Envelope bounds from Coulomb and oscillator tangents

(a) A particle in three dimensions has H = −∇² + V with V = √(r² + 16)/2 (ħ²/2m = 1). E(n, ℓ) is the level with n radial nodes and angular momentum ℓ. Enclose E(0, 0), E(0, 1) and E(1, 5).
(b) As in (a), with V = 4√(r² + 16).
(c) As in (a), with V = 8√(r² + 16).

Bounds are rounded outwards (lower ones down, upper ones up). Percentage gaps come from the rounded numbers as printed.

(a) Here V′ = r/(2√(r² + 16)), and
  (r²V′)′ = r²(r² + 24)/(r² + 16)^(3/2) ≥ 0
  (V′/r)′ = −r/(2(r² + 16)^(3/2)) ≤ 0
So V is convex in −1/r and concave in r². It lies above each tangent A − Z/r, with levels A − Z²/(2n + 2ℓ + 2)², and below each tangent B + ω²r², with levels B + ω(4n + 2ℓ + 3).

E(0, 0). The best Coulomb contact solves r³V′ = 2, near r = 2.06. At r = 2, Z = r²V′ = 2√5/5 and A = V + rV′ = 6√5/5, so E ≥ 6√5/5 − (√5/5)² = 6√5/5 − 1/5 > 2.48. For the oscillator r³V′ = 9/2 near 2.56. At r = 5/2, ω² = V′/(2r) = √89/178 and B = V − rV′/2 = 153√89/712, so E ≤ 153√89/712 + 3√(√89/178) < 2.72.

E(0, 1). The best Coulomb contact solves r³V′ = 8, near r = 2.99. At r = 3, Z = r²V′ = 27/10 and A = V + rV′ = 17/5, so E ≥ 17/5 − (27/40)² = 4711/1600 > 2.94. For the oscillator r³V′ = 25/2 near 3.38. At r = 7/2, ω² = V′/(2r) = √113/226 and B = V − rV′/2 = 177√113/904, so E ≤ 177√113/904 + 5√(√113/226) < 3.17.

E(1, 5). The best Coulomb contact solves r³V′ = 98, near r = 6.16. At r = 6, Z = r²V′ = 54√13/13 and A = V + rV′ = 22√13/13, so E ≥ 22√13/13 − (27√13/91)² > 4.95. For the oscillator r³V′ = 289/2 near 6.94. At r = 7, ω² = V′/(2r) = √65/260 and B = V − rV′/2 = 81√65/260, so E ≤ 81√65/260 + 17√(√65/260) < 5.51.

The bounds, and their gap as a share of the state's kinetic energy, are
level | lower | upper | numerical (uncertified) | kinetic energy (uncertified) | gap
E(0, 0) | 2.48 | 2.72 | 2.702 | 0.332 | 72%
E(0, 1) | 2.94 | 3.17 | 3.144 | 0.530 | 43%
E(1, 5) | 4.95 | 5.51 | 5.413 | 1.45 | 39%

(b) Here V′ = 4r/√(r² + 16), and
  (r²V′)′ = 8r²(r² + 24)/(r² + 16)^(3/2) ≥ 0
  (V′/r)′ = −4r/(r² + 16)^(3/2) ≤ 0
So V is convex in −1/r and concave in r².

E(0, 0). The best Coulomb contact solves r³V′ = 2, near r = 1.20. At r = 5/4, Z = r²V′ = 125√281/1124 and A = V + rV′ = 306√281/281, so E ≥ 306√281/281 − (125√281/2248)² > 17.38. For the oscillator r³V′ = 9/2 near 1.48. At r = 3/2, ω² = V′/(2r) = 4√73/73 and B = V − rV′/2 = 137√73/73, so E ≤ 137√73/73 + 3√(4√73/73) < 18.09.

E(0, 1). The best Coulomb contact solves r³V′ = 8, near r = 1.72. At r = 5/3, Z = r²V′ = 500/117 and A = V + rV′ = 776/39, so E ≥ 776/39 − (125/117)² > 18.75. For the oscillator r³V′ = 25/2 near 1.93. At r = 2, ω² = V′/(2r) = √5/5 and B = V − rV′/2 = 36√5/5, so E ≤ 36√5/5 + 5√(√5/5) = 36√5/5 + 5^(3/4) < 19.45.

E(1, 5). The best Coulomb contact solves r³V′ = 98, near r = 3.36. At r = 7/2, Z = r²V′ = 343√113/113 and A = V + rV′ = 324√113/113, so E ≥ 324√113/113 − (49√113/226)² > 25.16. For the oscillator r³V′ = 289/2 near 3.75. At r = 4, ω² = V′/(2r) = √2/4 and B = V − rV′/2 = 12√2, so E ≤ 12√2 + 17√(√2/4) < 27.08.

The bounds, and their gap as a share of the state's kinetic energy, are
level | lower | upper | numerical (uncertified) | kinetic energy (uncertified) | gap
E(0, 0) | 17.38 | 18.09 | 18.067 | 1.01 | 70%
E(0, 1) | 18.75 | 19.45 | 19.412 | 1.65 | 42%
E(1, 5) | 25.16 | 27.08 | 26.884 | 4.99 | 38%

(c) Here V′ = 8r/√(r² + 16), and
  (r²V′)′ = 16r²(r² + 24)/(r² + 16)^(3/2) ≥ 0
  (V′/r)′ = −8r/(r² + 16)^(3/2) ≤ 0
So V is convex in −1/r and concave in r².

E(0, 0). The best Coulomb contact solves r³V′ = 2, near r = 1.01. At r = 1, Z = r²V′ = 8√17/17 and A = V + rV′ = 144√17/17, so E ≥ 144√17/17 − (4√17/17)² > 33.98. For the oscillator r³V′ = 9/2 near 1.24. At r = 4/3, ω² = V′/(2r) = 3√10/10 and B = V − rV′/2 = 152√10/15, so E ≤ 152√10/15 + 3√(3√10/10) < 34.97.

E(0, 1). The best Coulomb contact solves r³V′ = 8, near r = 1.44. At r = 3/2, Z = r²V′ = 54√73/73 and A = V + rV′ = 328√73/73, so E ≥ 328√73/73 − (27√73/146)² > 35.89. For the oscillator r³V′ = 25/2 near 1.61. At r = 3/2, ω² = V′/(2r) = 8√73/73 and B = V − rV′/2 = 274√73/73, so E ≤ 274√73/73 + 5√(8√73/73) < 36.91.

E(1, 5). The best Coulomb contact solves r³V′ = 98, near r = 2.78. At r = 8/3, Z = r²V′ = 1024√13/117 and A = V + rV′ = 544√13/39, so E ≥ 544√13/39 − (512√13/819)² > 45.21. For the oscillator r³V′ = 289/2 near 3.09. At r = 3, ω² = V′/(2r) = 4/5 and B = V − rV′/2 = 164/5, so E ≤ 164/5 + 17√(4/5) = 164/5 + 34√5/5 < 48.01.

The bounds, and their gap as a share of the state's kinetic energy, are
level | lower | upper | numerical (uncertified) | kinetic energy (uncertified) | gap
E(0, 0) | 33.98 | 34.97 | 34.945 | 1.45 | 68%
E(0, 1) | 35.89 | 36.91 | 36.873 | 2.38 | 43%
E(1, 5) | 45.21 | 48.01 | 47.787 | 7.39 | 38%